Stark shift of 2-vinylthiazole at 80 kV/cm

Treat 2-vinylthiazole (SMILES C=Cc1nccs1), with the dihedral S–C–C–C near 180°, as a rigid rotor with principal axes a, b and c, ignoring nuclear spin and any torsion or inversion (whose tunnelling can average away a component of a real dipole). Its calculated dipole (B3LYP/def2-SVPD) is 0.7 D along the a axis and 0.88 D along the b axis. With no angular momentum about the field, a state is a function of the field's direction n = (x, y, z) in the frame (a, b, c). In GHz, with its rounded rotational constants, a coupling of 0.5034 per D·kV/cm and L = −i n×∇ on the unit sphere,

H = 5.03 L_x² + 1.83 L_y² + 1.34 L_z² − 28.2x − 35.4y.

Bound its lowest eigenvalue E, and how well 80 kV/cm orients the dipole. All claims are about this model, not about experiment.

Bounds, including derived ones and any figure marked "at least", are rounded outwards (lower ones down, upper ones up), and the field term's minimum is rounded down. Gaps and percentages come from the printed bounds.

The field term alone gives E ≥ −45.2593. To use the kinetic energy, take Barta's bound E ≥ min Hψ/ψ with ψ = exp(k·n). The linear part of this local energy is (3.17k_x − 28.2)x + (6.37k_y − 35.4)y, when k_z = 0, and the rest is −5.03(n×k)_x² − 1.83(n×k)_y² − 1.34(n×k)_z². Cancelling the linear part, with k ≈ (8.9, 5.56, 0), proves E ≥ −301, worse than before. The better choice k = (1.7, 1.7, 0) has

Hψ/ψ ≈ −22.811x − 24.571y − 3.873x² + 7.745xy − 3.873y² − 19.825z².

Add 19.83(x² + y² + z² − 1), which is zero, and complete the squares:

15.96(x + 0.2427y − 0.7147)² + 15.02(y − 0.6338)² + 0.0046z² − 34.014.

Done in exact fractions, this gives E ≥ −34.02.

From above, k = (2.2, 2.2, 0) has |⟨n⟩| = coth 2|k| − 1/(2|k|) = 0.839302, with |k| = 3.11127, and energy (0.839302/3.11127)(1.585·2.2² + 3.185·2.2² − 28.2·2.2 − 35.4·2.2). Hence E ≤ −31.51.

For a convergent ladder, keep the spherical harmonics up to J, and within the rest replace the field term by its minimum, about −45.2593. That lowers H and leaves only shell J + 1 coupled; higher shells lie above 1.34(J + 2)(J + 3) − 45.2593. At J = 0 the coupled levels solve E = −28.2²/[3(−42.09 − E)] − 35.4²/[3(−38.89 − E)], the rest of shell 1 lies at −38.40, and the bound is the least of all these.

J | lower | Ritz (upper) | gap/|E| | time
0 | −54 | 0 | 170% | 6 ms
1 | −47 | −23 | 76% | 6 ms
2 | −38.2 | −29.9 | 26% | 4 ms
3 | −32.6 | −31.4 | 3.8% | 7 ms
4 | −31.761 | −31.696 | 0.20% | 6 ms
5 | −31.7248 | −31.7214 | 0.011% | 9 ms
6 | −31.72328 | −31.72314 | 0.00044% | 10 ms
7 | −31.723227 | −31.723223 | 1.3×10⁻⁵% | 20 ms
8 | −31.723226 | −31.723225 | 3.2×10⁻⁶% | 20 ms

So the exponentials miss E by 7.2% from below and 0.67% from above, and the ladder passes them at J = 3 and J = 4. Second-order perturbation theory, −(28.2²/3.17 + 35.4²/6.37)/3 = −149, is too low by at least 110. Harmonic libration about the field, with quanta 11.01 and 18.52, gives half their sum less 45.2593, or −30.49, too high by at least 1.2. Taken alone, the dipole along a gives [−19.566, −19.565] and the dipole along b gives [−22.349, −22.348]; their sum is too low by at least 10.

E is concave in the field, and its slope against the relative field is −√(28.2² + 35.4²)⟨cos⟩, for the angle between dipole and field. At 79.2 and 80.8 kV/cm it is at least −31.34507 and −32.10176, against at most −31.72322 midway. So (−31.34507 + 31.72322)/0.01 ≤ √(28.2² + 35.4²)⟨cos⟩ ≤ (−31.72322 + 32.10176)/0.01, and for 2-vinylthiazole ⟨cos⟩ lies in [0.83551, 0.83639]. The last Ritz state has ⟨n⟩ = (0.584, 0.604, 0), uncertified, for a dipole along (0.623, 0.782, 0). The next eigenvalue of this H, 3.17 above E without a field, lies in [−20.14243, −20.14242] by the last row's matrices, which is 11.5807 to 11.5809 above it.

Gaps and ratios use the printed bounds unless stated. Intermediate decimals and uncertified values are each rounded from full precision. The comparisons with E use the table's best bounds, which are tighter than the worked exponentials'.